Two strictly correlated electrons in a dome-shaped cloud with a Gaussian core

In continuous three-dimensional space, two electrons have a density ρ that is the sum of a part ∝ exp(−r²), holding 0.8, and a part ∝ (1 − r²/36)² for r < 6, holding 1.2. Pairs at distance d repel with w = exp(−d/5)/d. V is the least mean repulsion of any plan, a joint distribution of the two positions with density ρ.

Bounds on the repulsion are rounded outwards (lower ones down, upper ones up). Gaps come from the printed numbers.

The distance is at most r₁ + r₂, with equality on opposite sides of the centre. Its mean is therefore at most ∫rρ ≈ 0.8·1.128 + 1.2·3.28125 ≈ 4.840, and as w is falling and convex, V ≥ w(∫rρ) ≥ 0.0784. Convexity also makes it best to match small radii with large ones, since swapping partners brings two distances closer together whenever one pair has both larger radii. With N(r) the mean number within r, the optimal plan has N(r₁) = t and N(r₂) = 2 − t, for t uniform in (0, 1). The two radii meet at r = 2.19.

To bound its energy, cut t into K equal slices. Since w is convex, a pair's mean repulsion in a slice is at least w at its mean distance (Jensen), and at most the chord of w there, drawn across all distances that the positions' ranges allow (w at the least, if they are unbounded). For K = 5, with the chords from unrounded radii:
t | inner radius | outer radius | mean distance | repulsion ≥ | ≤
0 to 0.2 | 0 to 0.761 | 4.43 to ∞ | 0.549 + 4.88 | 0.0621 | 0.0931
0.2 to 0.4 | 0.761 to 1.05 | 3.84 to 4.43 | 0.90759 + 4.1255 | 0.0726 | 0.0740
0.4 to 0.6 | 1.05 to 1.33 | 3.32 to 3.84 | 1.185 + 3.582 | 0.0808 | 0.0823
0.6 to 0.8 | 1.33 to 1.68 | 2.79 to 3.32 | 1.494 + 3.061 | 0.0882 | 0.0903
0.8 to 1 | 1.68 to 2.19 | 2.19 to 2.79 | 1.921 + 2.495 | 0.0936 | 0.0971

Averaging over the slices, with the last upper bound standing for V in gap/V:
K | V ≥ | V ≤ | gap/V | time
1 | 0.0784 | 0.2939 | 271% | <0.01 s
2 | 0.0792 | 0.1205 | 52% | <0.01 s
5 | 0.07946 | 0.08736 | 9.9% | 0.01 s
20 | 0.07956 | 0.08039 | 1.0% | 0.03 s
100 | 0.079566 | 0.079642 | 0.096% | 0.1 s
500 | 0.0795664 | 0.0795742 | 0.0098% | 0.6 s

The dual certificate is the Kantorovich potential u, with u′(r) = w′(r + f), where f is the partner's radius, and u(∞) = 0. Then u(r₁) + u(r₂) − w(d) is greatest on the plan, where it equals 0.2309, so V = ∫ρu − 0.2309. Uncertified values:
r | N(r) | f | w(r + f) | u(r) | u(f)
0.25 | 0.009 | 5.511 | 0.0548 | 0.2260 | 0.0597
0.45 | 0.051 | 5.094 | 0.0595 | 0.2217 | 0.0687
0.68 | 0.152 | 4.602 | 0.0658 | 0.2162 | 0.0805
0.91 | 0.300 | 4.12 | 0.0727 | 0.2099 | 0.0937
1.1 | 0.439 | 3.74 | 0.0785 | 0.2041 | 0.1052
1.3 | 0.581 | 3.373 | 0.0840 | 0.1974 | 0.1175
1.6 | 0.761 | 2.898 | 0.0904 | 0.1864 | 0.1348
1.9 | 0.895 | 2.512 | 0.0938 | 0.1747 | 0.1500
2.3 | 1.035 | 2.091 | 0.0946 | 0.1585 | 0.1670
3.1 | 1.314 | 1.465 | 0.0879 | 0.1273 | 0.1915
3.8 | 1.584 | 1.069 | 0.0776 | 0.1033 | 0.2051
4.6 | 1.847 | 0.681 | 0.0659 | 0.0806 | 0.2161